Two-dimensional CN¹²⁺ at a bond length of 0.4, odd in x: a short moment bootstrap, with its complete proof

An electron moves in the xz plane around two fixed nuclei on the z axis: A, of charge 7, at z = −0.2, and B, of charge 6, at z = 0.2. Its distances are a from A and b from B. E is the lowest level that is odd in x. In atomic units, without the constant Coulomb energy between A and B,
  H = −∇²/2 + V, with V = −7/a − 6/b.
A large variational calculation gives E ≈ −25.3731 (computed), and the continuum for this symmetry starts at 0. The task is to bound E from below without a basis set, by a proof that can be checked by hand.

Use the elliptic coordinates λ = 5(a + b)/2 and μ = 5(a − b)/2, and let p = λ² − μ², so that λ ≥ 1, −1 ≤ μ ≤ 1 and V = 5μ/p − 65λ/p. The lowest state is unique and has no nodes beyond those that its symmetry forces, so it is χ times a function of λ and μ, where χ = x. As ∇²χ = 0, ∇²(χf) = χΔf, where Δf = ∇²f + 2∇χ·∇f/χ. Then
  |∇λ|² = 25(λ² − 1)/p, |∇μ|² = 25(1 − μ²)/p, ∇λ·∇μ = 0, Δλ = 75λ/p, Δμ = −75μ/p.

Let ψ be the lowest state, ⟨X⟩ the mean of X with weight |ψ|², and g = ∇ ln(ψ/χ). For any function f, ⟨f(H − E)⟩ = 0, which after integrating by parts reads
  ⟨f|g|²/2 + f(V − E) − Δf/4⟩ = 0.
For any vector field Y, integrating by parts gives
  ⟨Y·g + div Y/2⟩ = 0,
where div includes the weight |χ|², so that div(h∇v) = ∇h·∇v + hΔv. Here Y and ∇f must stay bounded near the charges, have no jumps, and grow at most like a power, so that no boundary term is left. The bootstrap keeps a few of these identities, forgets that they come from a wave function, and allows any probability distribution of the configuration and of g that satisfies them. The bound is the lowest energy of any allowed distribution. An identity that this distribution already satisfies can't improve it alone. One that it violates may not either, if other distributions tie with it. To prove a bound, add the identities with multipliers, so that f and Y become sums. Completing the square in g gives
  ⟨f(V − E) − Δf/4 + div Y/2 − |Y|²/(2f)⟩ ≤ 0, provided that f ≥ 0.
So if the function in these brackets is nowhere negative with E₀ in place of E, then (E − E₀)⟨f⟩ ≥ 0, and E ≥ E₀. “Proved” means that this was verified rigorously for all configurations by Bernstein subdivision. Proved bounds are rounded outwards. Limits are for ε → 0⁺, and a vanishing probability can still add to a mean that is large there. The distributions are rounded, so they meet even the kept identities only to within about 3% of their terms.

Each round scans a list of 18 simple identities for single additions, taking each f with its matching Y. It also looks for groups, by adding all the identities up to some degree and, if they gain, dropping the least useful in turn. It sets aside additions that gain too little, are numerically doubtful, or would bring more than 6 new identities or 10 in all. Of the rest it keeps the one with the largest estimate of ln(old gap/new gap)/(n + 1), even if another has a better bound. Here n is the number of identities added, and the gap is to the computed E. Any other additions shown are picked afterwards, and only if their bounds are worse and don't nearly tie. The tests on the distributions also come afterwards, and play no part in the choice.

Start with (1) and (2):
  (1) f = 1: ⟨|g|²⟩/2 + 5⟨μ/p⟩ − 65⟨λ/p⟩ − E = 0.
  (2) Y = ∇λ: ⟨∇λ·g⟩ + 75⟨λ/p⟩/2 = 0.
With f = 1 and Y = 1.87∇λ, E ≥ −43.8 is proved.
The allowed distribution with the lowest energy is about this one (computed), which no wave function has:
  probability 1 at λ = 1/ε + 1, μ = 0 (far away, in the midplane), with g = −1.87∇λ
  probability 2.5ε at λ = 1, μ = ε − 1 (at A), with g = −1.87∇λ

Round 1. Some of the candidate identities, tested on this distribution with E = −43.8:
  (3) Y = μ∇μ: ⟨μ∇μ·g⟩ + 25⟨1/p⟩/2 − 50⟨μ²/p⟩ = 0.
    Here the left side is 0 + 15.6 − 62.5 ≈ −46.9.
  (4) Y = λ∇μ: ⟨λ∇μ·g⟩ − 75⟨λμ/p⟩/2 = 0.
    Here the left side is 0 + 46.9 ≈ 46.9.
  (5) f = μ: ⟨μ|g|²⟩/2 + 75⟨μ/p⟩/4 − 65⟨λμ/p⟩ + 5⟨μ²/p⟩ − E⟨μ⟩ = 0.
    Here the left side is 0 − 23.4 + 81.3 + 6.3 + 0 ≈ 64.2.
  (6) Y = μ∇λ: ⟨μ∇λ·g⟩ + 75⟨λμ/p⟩/2 = 0.
    Here the left side is 0 − 46.9 ≈ −46.9.
  (7) Y = ∇μ: ⟨∇μ·g⟩ − 75⟨μ/p⟩/2 = 0.
    Here the left side is 0 + 46.9 ≈ 46.9.
Adding identities to those kept so far would give (computed):
  (3): E ≥ −26.9
  (4): E ≥ −39.1
  (5) and (6): E ≥ −39.0
  (6): no gain (meaning under about 1% of what is left to gain)
  (7): E ≥ −37.6
Keep (3). With f = 1 and Y = 1.35∇λ − 0.66μ∇μ, E ≥ −26.93 is proved.
The allowed distribution with the lowest energy is about this one (computed), which no wave function has:
  probability 1 at λ = 1.7, μ = −0.57 (0.23 from A), with g = −1.35∇λ − 0.38∇μ

Round 2. Some of the candidate identities, tested on this distribution with E = −26.93:
  (4) as above.
    Here the left side is −4.3 + 14.2 ≈ 9.9.
  (7) as above.
    Here the left side is −2.50 + 8.33 ≈ 5.83.
  (5) as above.
    Here the left side is −9.8 − 4.2 + 24.6 + 0.6 − 15.4 ≈ −4.2.
  (6) as above.
    Here the left side is 14.2 − 14.2 ≈ 0.0.
  (8) Y = μ²∇λ: ⟨μ²∇λ·g⟩ + 75⟨λμ²/p⟩/2 = 0.
    Here the left side is −8.08 + 8.07 ≈ −0.01.
Adding identities to those kept so far would give (computed):
  (4): E ≥ −26.05
  (7): E ≥ −26.00
  (5) and (6): E ≥ −26.19
  (8): no gain
Keep (7). The optimum is near f = 1 and Y = 1.31∇λ + (0.173 − 0.539μ)∇μ.
The search goes on, and adds identities in two more rounds. A short proof is then sought for each round in turn, from the last back, and this is the latest round that gives one. The best bound proved along the way, by Bernstein subdivision, is E ≥ −25.526, with f = 1 − 0.014λ − 0.068μ + 0.006λ² and Y = (1.163 + 0.09λ − 0.09μ − 0.008λ²)∇λ + (0.13 − 0.537μ)∇μ.

For a short proof, settle for E₀ = −26.1. Try larger and larger scales for the multipliers, rounding them to whole numbers one at a time and optimizing the rest again. The shortest proof found has f = 40 and Y = 52∇λ + (7 − 22μ)∇μ. Then
  Δf = 0
  div Y = −25(22 − 156λ + 21μ − 88μ²)/p
  |Y|² = 67600(λ² − 1)/p + 25(1 − μ²)(7 − 22μ)²/p
  U = f(V − E₀) − Δf/4 + div Y/2 = 0.5(2088p − 25(22 + 52λ + 5μ − 88μ²))/p
No term of f is negative, so it remains to show that 2fU ≥ |Y|². Multiply by D = λ² − μ², which is positive:
  2DU = −550 − 1300λ − 125μ + 2088λ² + 112μ²
  D|Y|² = −66375 − 7700μ + 67600λ² + 10875μ² + 7700μ³ − 12100μ⁴
  N = D(2fU − |Y|²) = 44375 − 52000λ + 2700μ + 15920λ² − 6395μ² − 7700μ³ + 12100μ⁴
N/(Df²) is lowest near λ = 1.7, μ = −0.43, so try simple squares, including some that are small there, along with factors that can't be negative in any configuration, and choose among them by linear programming:
  N = 1724(5 − 3λ)² + 207(2 + 2μ − 7μ²)² + 476(1 + 2μ)²(1 − μ)² + (29 + 401λ)(λ − 1) + 92(λ + μ) + 3λ² + μ² + 53μ⁴
In the final forms, every term is a product of squares and of factors that are nonnegative in the allowed ranges, so N ≥ 0 everywhere, and E ≥ −26.1.